A moment bootstrap for the spinless t–V model on the sawtooth chain at n = 1/3

Spinless fermions move on an infinite one-dimensional lattice with sites A and B in each cell. Each cell's bonds, with the far end's cell offset in brackets, are of two types:
  α (base): A–A(1)
  β (teeth): A–B, B–A(1)
Coordination numbers are 4 for A, and 2 for B.

  H = Σ_bonds [−t T_ij + V n_i n_j],

with T_ij = c†_i c_j + h.c. and n_i = c†_i c_i. Here t = 1 and V = −1. There are n = 1/3 fermions per site, or 2/3 per cell, and e is the ground-state energy per site. Which families of operators raise the lower bound on e most?

Bounds on e are rounded outwards (lower ones down, upper ones up). Gaps and percentages come from the rounded bounds.

For any operators O_a, the matrix ⟨O_a† O_b⟩ is positive semidefinite. The expectation values (moments) of a ground state averaged over the symmetries of H obey this. So the least energy of all symmetric moments that do, and that have the given density, is a lower bound, which a sum of squares certifies. Sites are named by position, so B1 is site B of cell 1. The equations of motion
  [c(A1), H] = −[c(A0) + c(B0) + c(B1) + c(A2)] − [n(A0) + n(B0) + n(B1) + n(A2)] c(A1),
  [c(B0), H] = −[c(A0) + c(A1)] − [n(A0) + n(A1)] c(B0)
suggest which O to try.

Positive density matrices on single bonds, kept throughout, give e ≥ −1.07869. At that optimum the amplitudes g = ⟨c†_i c_j⟩ around site A have Σg² = 2 × 0.4824² + 2 × 0.2981² ≈ 0.643, above Pauli's limit ⟨n⟩(1 − ⟨n⟩) = 0.482 × 0.518 ≈ 0.250. Operators are taken from windows: those of radius 0 to 9, counted in bonds, around the site A0 hold 1, 5, 9, 13, …, 33 and 37 sites. Taking as O every c_i and c†_i in the largest window gives −0.89110. With windows of radius 0, 1, 2, 3, 5, 8 and 9 this bound is −1.07869, −0.91716, −0.89928, −0.89456, −0.89210, −0.89122 and −0.89110.

Upper bounds come from trial states. Uncorrelated sites, filled at random, have energy −1/6. A Hartree–Fock state with about equal densities on equivalent sites gives e ≤ −0.82802. Matrix-product states of bond dimension 16, 40 and 100 give e ≤ −0.83427, −0.83437 and −0.83438. A gap is the distance from a lower bound to −0.83438, relative to the energy −1/6 + 0.83438 ≈ 0.66771 gained over the uncorrelated sites.

Each round now tries every remaining family and keeps the best. One-site operators fill the window of radius 7, and the others that of radius 6, which has 36 bonds. Here a pair i, j is a bond; l is two bonds from i; ñ_i = n_i − ½. Adjoints are included. The 6-site ρ is the density matrix of the sites A0 B0 A1 B1 A2 B2. A ground state also has ⟨[H, O]⟩ = 0, which is tried for number-conserving O of low degree whose equation needs no new moments. Trials above a size limit were skipped. Each entry is the rise of the rounded lower bound, in percent of the distance 0.05672 from −0.89110 to the upper bound, and 0 stands for anything under 0.05.
family | new moments at first | round 1 | round 2 | round 3 | round 4 | round 5
{n_i, c†_i c_j} | 242 | 82.9 | 1.2 | 0.3 | kept | kept
c_i c_j | 68 | 0 | 0 | 0 | 0 | 0
ñ_i c_j | 397 | 88.3 | kept | kept | kept | kept
ñ_i ñ_j | 66 | 0 | 0 | 0 | 0 | not tried
c†_i c_l | 202 | 0 | 0 | 0 | 3.1 | kept
c_i c_l | 107 | 0 | 0 | 0 | 0 | 0
6-site ρ | 362 | 84.4 | 4.0 | kept | kept | kept
⟨[H, O]⟩ = 0 | 0 | no equations | 0.5 | 0.2 | 0.7 | 0.2
Once {n_i, c†_i c_j} is in, the gain from c†_i c_l grows from 0% to 3.1%. Once {n_i, c†_i c_j} is in, the gain from ⟨[H, O]⟩ = 0 grows from 0.2% to 0.7%. Most of what {n_i, c†_i c_j} offered in round 1 is also supplied by ñ_i c_j. Most of what 6-site ρ offered in round 1 is also supplied by ñ_i c_j.

In the ladder each row adds to those above it. The last columns are some uncertified means at one optimum. Sums and limits use their unrounded values.
added | moments | largest matrix | seconds for this solve alone | lower bound | gap | T_ij on α | n_i n_j on α | T_ij on β | n_i n_j on β | Σg² | Pauli's limit
bonds only | 6 | 2 | <0.1 | −1.07869 | 37% | 0.965 | 0.000 | 0.596 | 0.000 | 0.643 | 0.250
c_i | 57 | 37 | <0.1 | −0.89110 | 8.5% | 0.423 | 0.223 | 0.508 | 0.060 | 0.219 | 0.246
ñ_i c_j | 454 | 109 | 0.8 | −0.84103 | 1.0% | 0.433 | 0.167 | 0.489 | 0.052 | 0.213 | 0.247
6-site ρ | 766 | 109 | 0.9 | −0.83875 | 0.65% | 0.433 | 0.165 | 0.492 | 0.048 | 0.215 | 0.247
{n_i, c†_i c_j} | 976 | 109 | 1 | −0.83856 | 0.63% | 0.436 | 0.162 | 0.491 | 0.049 | 0.216 | 0.247
c†_i c_l | 1459 | 190 | 4 | −0.83683 | 0.37% | 0.436 | 0.161 | 0.492 | 0.046 | 0.216 | 0.247
⟨[H, O]⟩ = 0 | 1459 | 190 | 6 | −0.83669 | 0.35% | 0.434 | 0.162 | 0.493 | 0.045 | 0.216 | 0.247
all the others at once | 2027 | 226 | 8 | −0.83666 | 0.34% | 0.434 | 0.162 | 0.493 | 0.045 | 0.216 | 0.247

From the bound −0.83669 after round 5, leaving out {n_i, c†_i c_j} costs 0.00195; c†_i c_l costs 0.00148; 6-site ρ costs 0.00092; c_i costs 0.00021; ñ_i c_j costs 0.00018; ⟨[H, O]⟩ = 0 costs 0.00014.

Result: −0.83666 ≤ e ≤ −0.83438, a gap of 0.34%.